Nine strictly correlated electrons in a dome-shaped dot

In the continuous plane, nine electrons have a density ρ ∝ √(1 − r²/4) for r < 2. Pairs at distance d repel with w = 1/d. V is the least mean repulsion of any plan, a joint distribution of the 9 positions with density ρ.

Bounds on V and on integrals are rounded outwards (lower ones down, upper ones up), and percentages come from the printed numbers unless stated otherwise. The tangent's constant term is rounded down.

For a closed-form bound, project each position stereographically to a unit vector X in three dimensions, with r = 1.1 on the equator. Then 1/d = cc′/|X − X′| for c² = 2.2/(1.21 + r²). By its tangent in |X − X′|² near 1.5², 1/|X − X′| is at least 0.7037 + 0.2963 X·X′. The pair sums are squares of Σc and ΣcX less self-terms, and a mean square is at least the squared mean. With ∫ρc ≥ 8.420, ∫ρc² ≤ 8.187 and |∫ρcX| ≥ 0.66, this gives V ≥ ½[0.7037(8.420² − 8.187) + 0.2963(0.66² − 8.187)] ≥ 20.9.

Upper bounds. The mean number N(r) within r is 1, 2, … at r = 0.550, 0.786, 0.973, 1.14, 1.29, 1.44, 1.59, 1.75. Cut ρ into 1800 thin annuli of equal weight, deal them into 200 equally likely configurations, optimize each one's angles and rotate it at random. Placing electrons at N(r) = t, 1 + t, 2 + t, … for 0 < t < 1 gives V ≤ 23.2167, the zigzag t, 2 − t, 2 + t, 4 − t, 4 + t, … gives 23.1441, and annealing the deal gives 23.1207 (5 s).

Lower bounds. Suppose w ≥ g = u(r) + u(r′) + Σ_{l≤L} K_l(r, r′) cos lθ at all radii and mutual angles θ, where each kernel K_l is positive semidefinite. Summed over all pairs and self-pairs, its term is a sum of squared multipole moments, which average at least those of ρ (zero for l > 0). So V ≥ 8∫ρu + ½∬ρρK₀ − ½Σ∫ρK_l(r, r). A semidefinite program finds g in 18 radial splines, and interval arithmetic checks it everywhere, lowering it slightly where needed. Gaps to the best plan are relative to its repulsion:
L | unknowns | V ≥ | gap | time | g at r = r′ = 1.2
0 | 171 | 16.5632 | 28% | 6 s | 0.417
1 | 342 | 20.9333 | 9.5% | 7 s | 0.585 + 0.237 cos θ
2 | 513 | 22.4107 | 3.1% | 7 s | 0.683 + 0.379 cos θ + 0.113 cos 2θ
3 | 684 | 22.9272 | 0.84% | 9 s | 0.744 + 0.469 cos θ + 0.181 cos 2θ + 0.055 cos 3θ
4 | 855 | 23.0725 | 0.21% | 9 s | 0.781 + 0.526 cos θ + 0.226 cos 2θ + 0.088 cos 3θ + 0.024 cos 4θ
6 | 1197 | 23.0967 | 0.10% | 12 s | 0.798 + 0.553 cos θ + 0.247 cos 2θ + 0.105 cos 3θ + 0.035 cos 4θ + 0.008 cos 5θ
8 | 1539 | 23.0974 | 0.10% | 13 s | 0.797 + 0.552 cos θ + 0.247 cos 2θ + 0.104 cos 3θ + 0.035 cos 4θ + 0.007 cos 5θ
Terms of g under 0.0005 in size are left out.

So 23.0974 ≤ V ≤ 23.1207. What follows is uncertified. In the best plan, multipole fluctuations account for 10% of the unrounded gap (l = 0), 6% (l = 1), 8% (l = 2), 4% (l = 3) and 4% (l = 4). The rest is any other l, w − g on the plan's pairs, and discretization.

The bound's derivative approximates the Kantorovich potential v = δV/δρ; a trap −v would balance the repulsion. The last three columns are averages over the best plan, for an electron at r and for the count within r:
r | N(r) | ρ | v − v(1.9) | r² × outward force | distance to nearest neighbour | count's variance
0.24 | 0.19 | 1.1 | 3.16 | 0.03 | 0.99 | 0.16
0.42 | 0.59 | 1.1 | 3.03 | 0.15 | 0.98 | 0.24
0.67 | 1.47 | 1.0 | 2.73 | 0.67 | 1.0 | 0.32
0.85 | 2.32 | 0.97 | 2.42 | 1.37 | 1.0 | 0.50
1 | 3.15 | 0.93 | 2.11 | 2.23 | 1.0 | 0.38
1.1 | 3.76 | 0.90 | 1.87 | 3.00 | 0.96 | 0.50
1.3 | 5.05 | 0.82 | 1.38 | 4.28 | 1.0 | 0.31
1.4 | 5.72 | 0.77 | 1.13 | 4.83 | 1.1 | 0.45
1.5 | 6.40 | 0.71 | 0.883 | 5.42 | 1.1 | 0.24
1.7 | 7.68 | 0.57 | 0.420 | 6.37 | 1.1 | 0.51
1.8 | 8.25 | 0.47 | 0.207 | 6.72 | 1.2 | 0.24
1.9 | 8.73 | 0.34 | 0 | 7.01 | 1.2 | 0.23

How closely the rounded series for g follow w at r = r′ = 1.2:
θ | w | L = 1 | L = 2 | L = 4 | L = 8
15° | 3.192 | 0.814 | 1.147 | 1.559 | 1.637
30° | 1.610 | 0.790 | 1.068 | 1.338 | 1.375
45° | 1.089 | 0.753 | 0.951 | 1.067 | 1.074
60° | 0.833 | 0.704 | 0.816 | 0.831 | 0.832
75° | 0.684 | 0.646 | 0.683 | 0.671 | 0.677
90° | 0.589 | 0.585 | 0.570 | 0.579 | 0.585
105° | 0.525 | 0.524 | 0.487 | 0.523 | 0.525
120° | 0.481 | 0.467 | 0.437 | 0.481 | 0.481
150° | 0.431 | 0.380 | 0.411 | 0.426 | 0.431
180° | 0.417 | 0.348 | 0.417 | 0.417 | 0.416

Each program's dual is a relaxed pair distribution. In any plan 9 + 2⟨Σ_{i<j} cos lθ⟩ is a mean square, but these distributions need to keep it nonnegative only for l ≤ L:
l | L = 1 | L = 2 | L = 4 | L = 8 | plan
1 | 0.3 | 0.1 | 0.05 | 0.04 | 0.1
2 | −57 | 1.6 | 1.1 | 0.9 | 0.9
3 | 33 | −46 | 2.7 | 3 | 4
4 | 61 | 38 | 0.9 | 0.8 | 0.7
5 | −25 | 12 | −18 | 0.9 | 0.6
6 | −27 | 45 | 46 | 16 | 28

Some of the plan's configurations, as radii and angles from the outermost, with their repulsion before rounding:
1.9 at 0°, 1.6 at 78°, 1.6 at 163°, 1.4 at 264°, 1.1 at 211°, 1.1 at 317°, 0.87 at 121°, 0.86 at 33°, 0.17 at 250°: repulsion 23.1
1.8 at 0°, 1.7 at 76°, 1.4 at 162°, 1.4 at 269°, 1.3 at 215°, 0.96 at 320°, 0.88 at 114°, 0.82 at 35°, 0.30 at 224°: repulsion 23.1
1.7 at 0°, 1.7 at 63°, 1.5 at 212°, 1.3 at 159°, 1.3 at 264°, 1.0 at 315°, 1.0 at 108°, 0.63 at 31°, 0.39 at 212°: repulsion 23.4
1.8 at 0°, 1.8 at 139°, 1.5 at 249°, 1.4 at 69°, 1.2 at 308°, 1.1 at 191°, 0.71 at 19°, 0.69 at 118°, 0.46 at 251°: repulsion 23.0
1.6 at 0°, 1.6 at 150°, 1.5 at 302°, 1.5 at 205°, 1.2 at 99°, 1.1 at 48°, 1.0 at 254°, 0.52 at 335°, 0.47 at 164°: repulsion 23.5